Barta bounds for the 6fφ level of OH⁸⁺ at R = 3

An electron in ℝ³ has H = −½Δ − 8/r_A − 1/r_B in atomic units, with A and B fixed 3 apart. With ξ = (r_A+r_B)/3 and η = (r_B−r_A)/3, 6fφ is ρ³e^(3iφ)f(ξ)g(η), in cylindrical ρ and φ, where f has 2 nodes and g has no node. We enclose its energy E without any integral.

Bounds are rounded outwards (lower ones down, upper ones up). Gaps come from the printed bounds.

For E = −(2/9)p², 2r_Ar_B(H−E) acts on fg as the sum of
X = −(ξ²−1)∂² − 8ξ∂ + p²(ξ²−1) − 27ξ and Y = −(1−η²)∂² + 8η∂ + p²(1−η²) − 21η.
X's third eigenvalue α and Y's lowest β grow with p and cancel at 6fφ, so α + β ≥ 0 at some p proves E ≥ −(2/9)p². Barta's inequality, applied between the nodes, keeps them within the ranges of Xf/f and Yg/g for trial functions with the right numbers of nodes. These ratios have poles unless Xf and Yg vanish at the nodes.

From below, take p = 2.175, t = (ξ−1)/(ξ+1) in [0,1), and f = (ξ+1)^(2.207) e^(−2.175ξ)h(t). Then Xf/f has the term (4.35×6.207 − 27)ξ ≥ 0.00045, and the rest is −18.4285 − 11.4918t − [t(1−t)²h″ + (4 − 6.286t − 6.414t²)h′]/h. Put h = (t−0.3158)(t−0.5286)exp(∫v dt) with v = ℓ + (t−0.3158)(t−0.5286)(0.001), where ℓ ≈ 0.0501 − 0.0063t has the least degree that makes Xf vanish at 0.3158 and 0.5286. That makes the rest
1.6040 + 0.0119t + 0.0148t² + 0.0023t³ + 0.0015t⁴ − 0.0002t⁵ + (2×10⁻⁵)t⁶ − (1×10⁻⁶)t⁷,
which runs from 1.6040 at t = 0 to 1.6343 at 1. Adding the ξ term's 0.00045, α ≥ 1.604.
Put g = exp(∫v dη) with v = 2.518 − 0.091η. Then Yg/g = 4.7306 − 21η − 4.7306η² − (1−η²)(6.2493 − 0.4583η + 0.0083η²) + 8η(2.518 − 0.091η)
= −1.5187 − 0.3977η + 0.7824η² − 0.4583η³ + 0.0083η⁴,
whose turning and end values are 0.1280 at η = −1, −1.5818 at 0.38, −1.5673 at 0.78 and −1.5840 at 1. So β ≥ −1.584, α + β ≥ 0.02, and E ≥ −(2/9)(2.175)² ≥ −1.0513. Here and below, coefficients are shown rounded, but each step and value uses the exact ones.

From above, take p = 2.165, and f = (ξ+1)^(2.235) e^(−2.165ξ)h(t). Then Xf/f has the term (4.33×6.235 − 27)ξ ≤ −0.00245, and the rest is −18.6176 − 11.7002t − [t(1−t)²h″ + (4 − 6.19t − 6.47t²)h′]/h. Put h = (t−0.3183)(t−0.531)exp(∫v dt) with v = ℓ + (t−0.3183)(t−0.531)(0.001), where ℓ ≈ 0.0577 − 0.0045t has the least degree that makes Xf vanish at 0.3183 and 0.531. That makes the rest
1.2506 − 0.0067t + 0.0651t² + 0.0039t³ + 0.0014t⁴ − 0.0002t⁵ + (1×10⁻⁵)t⁶ − (1×10⁻⁶)t⁷,
whose turning and end values are 1.2506 at t = 0, 1.2504 at 0.05 and 1.3141 at 1. Adding the ξ term's −0.00245, α ≤ 1.312.
Put g = exp(∫v dη) with v = 2.593 − 0.221η. Then Yg/g = 4.6872 − 21η − 4.6872η² − (1−η²)(6.5026 − 1.1461η + 0.0488η²) + 8η(2.593 − 0.221η)
= −1.8154 + 0.8901η − 0.0014η² − 1.1461η³ + 0.0488η⁴,
whose turning and end values are −1.5120 at η = −1, −2.1145 at −0.50, −1.5105 at 0.52 and −2.0240 at 1. So β ≤ −1.510, α + β ≤ −0.198, and E ≤ −(2/9)(2.165)² ≤ −1.0416.

At p = 2.175, α's floor 1.604 becomes −0.86 with the node 0.3158 at 0.3058, −16.84 with the node 0.3158 at 0.3258, −29.37 with the node 0.5286 at 0.5186, −1.72 with the node 0.5286 at 0.5386 and 1.605 without the coefficient 0.001. At p = 2.175, β's floor −1.584 becomes −21.73 without the coefficient 2.518 and −1.73 without the coefficient −0.091. A floor can rise here because the certificate's numbers were rounded. Without (ξ+1)^(2.207), Xf/f would fall like −9.6ξ and give no bound.

Tuning p, the nodes and the polynomials in the two exponents, of the listed degrees in t and η, gives these bounds on E. It starts from a fit to the finite-difference results below. The slack is how far the floors lie under α and β at the true p.
degrees | lower | upper | gap/(−E) | slack under α, β | time
2, 0 | −1.75 | −0.61 | 109% | 0.0003, 19 | 0.2 s
2, 1 | −1.053 | −1.008 | 4.3% | 0.0003, 0.08 | 0.1 s
3, 2 | −1.0505 | −1.0479 | 0.25% | 1×10⁻⁶, 0.02 | 0.1 s
3, 3 | −1.05012 | −1.04968 | 0.042% | 1×10⁻⁶, 0.002 | 0.1 s
4, 4 | −1.050081 | −1.050039 | 0.0040% | <10⁻⁶, 0.0003 | 0.1 s
5, 6 | −1.0500719 | −1.0500708 | 0.00010% | <10⁻⁶, 2×10⁻⁵ | 0.2 s

Finite differences, uncertified, give E ≈ −1.05007 and α = −β ≈ 1.569, with f vanishing at t ≈ 0.316 and 0.529. At degree 2, the best Yg/g touches its floor at 0.37 (weight 0.85) and 1.00 (weight 0.15), the weights being the Lagrange multipliers of the search for the highest floor. As a distribution these have ⟨η⟩ = 0.46 and ⟨η²⟩ = 0.27, against the true 0.46 and 0.27.